Anderson's cluster bound for the Ising model in a tilted field on the infinite face-centred cubic lattice

Each site is bonded to its twelve nearest neighbours. With Pauli matrices, H = Σ J ZᵢZⱼ − Σ h Xᵢ − Σ b Zᵢ. Enclose the ground-state energy per site, e₀, for
  (a) J = −1; h = 18; b = 2
  (b) J = −1; h = 9; b = 2

Bounds are rounded outwards (lower ones down, upper ones up). Percentages come from the rounded numbers as printed.

(a) The lattice contains a tetrahedron, with bonds 1–2, 1–3, 1–4, 2–3, 2–4, 3–4. Let K be the same model on this cluster, with J = −2; h = 9; b = 1. Its couplings total ΣJ = −12, Σh = 36, Σb = 4, which is what H has for 2 sites, counting half of each bond at a site. The lattice's symmetries reach every site and every bond, so all copies of K add up to a multiple of H. Hence e₀ is at least K's lowest level divided by that number of sites.

No off-diagonal element is positive, so by Perron–Frobenius some ground state is nonnegative and has every symmetry. Up to the site permutations (1 2 3 4) and (1 2), the amplitudes (with their weights) are ψ₁ on ↑↑↑↑ (1), ψ₂ on ↓↑↑↑ (4), ψ₃ on ↓↓↑↑ (6), ψ₄ on ↓↓↓↑ (4), ψ₅ on ↓↓↓↓ (1). The weight w counts the configurations that share an amplitude. K is symmetric for the squared norm Σ wψ², and ⟨K⟩ = Σ wψ(Kψ)/Σ wψ². On the amplitudes, K acts as
  (Kψ)₁ = −16ψ₁ − 36ψ₂
  (Kψ)₂ = −9ψ₁ − 2ψ₂ − 27ψ₃
  (Kψ)₃ = −18ψ₂ + 4ψ₃ − 18ψ₄
  (Kψ)₄ = −27ψ₃ + 2ψ₄ − 9ψ₅
  (Kψ)₅ = −36ψ₄ − 8ψ₅
For any positive ψ, the lowest level is a weighted average of the entry-by-entry ratios Kψ/ψ, as the overlap of ψ with that nonnegative ground state shows. So the least ratio is a lower bound (Barta). ψ = (94, 56, 42, 40, 49) gives Kψ = (−3520, −2092, −1560, −1495, −1832), so e₀ ≥ (−1760/47)/2 = −880/47 ≥ −18.7235.

For an upper bound, give every site the unnormalized amplitudes (4, 3) on ↑, ↓, with ⟨Z⟩ = 7/25 and ⟨X⟩ = 24/25. With 6 bonds per site, e₀ ≤ −6·(7/25)·(7/25) − 18·(24/25) − 2·(7/25) = −18.3104.

Hence −18.7235 ≤ e₀ ≤ −18.3104, a gap of 2.3% of the trial energy's depth below the spectrum's mean (at 0).

(b) The lattice contains a tetrahedron, with bonds 1–2, 1–3, 1–4, 2–3, 2–4, 3–4. Let K be the same model on this cluster, with J = −4; h = 9; b = 2. Its couplings total ΣJ = −24, Σh = 36, Σb = 8, which is what H has for 4 sites.

Now
  (Kψ)₁ = −32ψ₁ − 36ψ₂
  (Kψ)₂ = −9ψ₁ − 4ψ₂ − 27ψ₃
  (Kψ)₃ = −18ψ₂ + 8ψ₃ − 18ψ₄
  (Kψ)₄ = −27ψ₃ + 4ψ₄ − 9ψ₅
  (Kψ)₅ = −36ψ₄ − 16ψ₅
ψ = (51, 17, 8, 6, 8) gives Kψ = (−2244, −743, −350, −264, −344), so e₀ ≥ (−44)/4 = −11.

For an upper bound, give every site the unnormalized amplitudes (3, 1) on ↑, ↓, with ⟨Z⟩ = 4/5 and ⟨X⟩ = 3/5. With 6 bonds per site, e₀ ≤ −6·(4/5)·(4/5) − 9·(3/5) − 2·(4/5) = −10.84.

Hence −11 ≤ e₀ ≤ −10.84, a gap of 1.5% of the trial energy's depth below the spectrum's mean (at 0).